A moment bootstrap for the Hubbard model on the Bernal bilayer of honeycomb lattices at n = 1

Spin-½ electrons move on an infinite two-dimensional lattice with sites A, B, C and D in each cell. Each cell's bonds, with the far end's cell offset in brackets, are of two types:
  α (in the layers): A–B, C–D, B–A(1,0), D–C(1,0), B–A(0,1), D–C(0,1), with t = 1
  β (between the layers): B–C, with t = 0.5
Coordination numbers are 3 for A and D, and 4 for B and C.

  H = −Σ_bonds t T_ij + Σ_sites (U/2) q_i²,

with T_ij = Σ_σ (c†_iσ c_jσ + h.c.) and q_i = n_i − 1. Here U = 8. There is n = 1 electron per site, and e is the ground-state energy per site. Which families of operators raise the lower bound on e most?

Bounds on e are rounded outwards (lower ones down, upper ones up). Gaps and percentages come from the rounded bounds.

For any operators O_a, the matrix ⟨O_a† O_b⟩ is positive semidefinite. The expectation values (moments) of a ground state averaged over the symmetries of H, particle–hole included, obey this. So the least energy of all symmetric moments that do, and that have the given density, is a lower bound, which a sum of squares certifies. Sites are named by position, so B10 is site B of cell (1,0). The equations of motion
  [c↑(A11), H] = −[c↑(B01) + c↑(B10) + c↑(B11)] + 8(n↓(A11) − ½) c↑(A11),
  [c↑(B00), H] = −[c↑(A00) + c↑(A01) + c↑(A10)] + 8(n↓(B00) − ½) c↑(B00) − 0.5 c↑(C00)
suggest which O to try.

Positive density matrices on single bonds, kept throughout, give e ≥ −1.8161. At that optimum the amplitudes g = ⟨c†_i↑ c_j↑⟩ around site B have Σg² = 4 × 0.4258² ≈ 0.725, above Pauli's limit ⟨n↑⟩(1 − ⟨n↑⟩) = 0.500 × 0.500 ≈ 0.250. Operators are taken from windows: those of radius 0 to 2, counted in bonds, around the sites A01 B01 A10 B10 A11 hold 5, 13 and 33 sites. Taking as O every c_i and c†_i in the largest window gives −1.3302. That optimum has Σg² = 3 × 0.2575² + 0.1417² ≈ 0.219. The site is empty, spin up, spin down or doubly occupied with probabilities 0.0357, 0.4643, 0.4643 and 0.0357, for which Cauchy–Schwarz allows 0.4643(√0.0357 + √0.0357)² ≈ 0.066, so no state has these moments. Adding b_iσ = (2n_i,−σ − 1)c_iσ gives −0.6296. With windows of radius 0, 1 and 2 this bound is −1.0476, −0.6393 and −0.6296.

Upper bounds come from trial states. Uncorrelated sites, filled at random so as to minimize just the on-site terms, have energy 0. A Hartree–Fock state (local spins up to 0.46, hardly any net spin) gives e ≤ −0.3782. Separate strips holding 6/7 of the bonds, in matrix-product states of bond dimension 120, give e ≤ −0.3784. A gap is the distance from a lower bound to −0.3784, relative to the energy 0.3784 gained over the uncorrelated sites.

Each round now tries every remaining family and keeps the best. One-site operators fill the window of radius 2, and the others that of radius 1, which has 13 bonds. Here a pair i, j is a bond; a triple i, j, k is any three connected sites; l is two bonds from i; S is the spin. Adjoints and all spin components are included. The 4-site ρ is the density matrix of the sites B00 C00 D00 A01. A ground state also has ⟨[H, O]⟩ = 0, which is tried for number-conserving O of low degree whose equation needs no new moments. Trials above a size limit were skipped. Each entry is the rise of the rounded lower bound, in percent of the distance 0.2512 from −0.6296 to the upper bound, and 0 stands for anything under 0.05.
family | new moments at first | round 1 | round 2 | round 3 | round 4 | round 5
{n_i, n_i², S_i, c†_i c_j} | 209 | 0 | 0 | 0 | 0 | not tried
{c_i c_i, c_i c_j} | 66 | 0 | 0 | 0 | 0 | 0
q_i c_j | 120 | 11.7 | 0.4 | 0.2 | 0.3 | kept
S_i c_j | 142 | 37.2 | kept | kept | kept | kept
c†_i c_j c_j | 119 | 1.9 | 0.1 | 0.2 | 0.1 | not tried
{c†_i b_j, b†_i b_j} | 262 | 0 | 0 | 0 | 0 | not tried
S_i b_j | 142 | 24.3 | 9.0 | kept | kept | kept
c†_i c_j c_k | 1188 | 5.3 | not tried | not tried | not tried | not tried
q_i c_l | 265 | 0.3 | 0.1 | 0.2 | not tried | not tried
S_i c_l | 349 | 6.0 | 5.6 | 6.3 | kept | kept
S_i S_l | 153 | 0 | 0 | 0 | 0 | 0
4-site ρ | 264 | 0 | 0.3 | 0.3 | 0 | not tried
⟨[H, O]⟩ = 0 | 0 | 0 | 0 | 0 | 0.1 | 0.1
Most of what q_i c_j offered in round 1 is also supplied by S_i c_j.

In the ladder each row adds to those above it. The last columns are some uncertified means at one optimum. Sums and limits use their unrounded values.
added | moments | largest matrix | seconds for this solve alone | lower bound | gap | q_i² on A and D | q_i² on B and C | T_ij on α | S_i·S_j on α | S_i·S_j on β | Σg² | its Cauchy–Schwarz limit
bonds only | 14 | 4 | <0.1 | −1.8161 | 380% | 0.238 | 0.238 | 1.703 | −0.572 | −0.572 | 0.725 | 0.181
c_i | 32 | 33 | <0.1 | −1.3302 | 252% | 0.071 | 0.071 | 1.030 | −0.696 | −0.497 | 0.219 | 0.066
b_i | 76 | 66 | <0.1 | −0.6296 | 66% | 0.105 | 0.113 | 0.684 | −0.474 | −0.332 | 0.094 | 0.101
S_i c_j | 218 | 92 | 0.1 | −0.5361 | 42% | 0.114 | 0.119 | 0.644 | −0.330 | −0.155 | 0.083 | 0.104
S_i b_j | 442 | 118 | 0.4 | −0.5135 | 36% | 0.115 | 0.120 | 0.632 | −0.338 | −0.156 | 0.080 | 0.106
S_i c_l | 1124 | 164 | 2 | −0.4977 | 32% | 0.114 | 0.119 | 0.620 | −0.325 | −0.092 | 0.077 | 0.105
q_i c_j | 1416 | 190 | 3 | −0.4970 | 31% | 0.114 | 0.119 | 0.620 | −0.324 | −0.088 | 0.077 | 0.105
⟨[H, O]⟩ = 0 | 1416 | 190 | 3 | −0.4967 | 31% | 0.114 | 0.119 | 0.620 | −0.324 | −0.088 | 0.076 | 0.105
A spin with four neighbours has Σ_j S_i·S_j ≥ −1.5. In the row 'b_i', site B holds a spin with probability 0.886, which allows −1.329, yet the sum is −1.753. The later rows respect this to 0.01 at that site.

From the bound −0.4967 after round 5, leaving out b_i costs 0.1538; c_i costs 0.1403; S_i b_j costs 0.0244; S_i c_j costs 0.0203; S_i c_l costs 0.0162; q_i c_j costs 0.0008; ⟨[H, O]⟩ = 0 costs 0.0003.

The gap 0.1183 of the best bound splits among the terms of H by the difference of their uncertified means:
term | coefficient per site | mean in the bound | in the best trial state | part of the gap
q_i² on A and D | 2 | 0.1138 | 0.0799 | −0.0678
q_i² on B and C | 2 | 0.1189 | 0.0855 | −0.0668
T_ij on α bonds | −1.5 | 0.6201 | 0.4552 | 0.2474
T_ij on β bonds | −0.125 | 0.2557 | 0.2119 | 0.0055

Result: −0.4967 ≤ e ≤ −0.3784, a gap of 31%.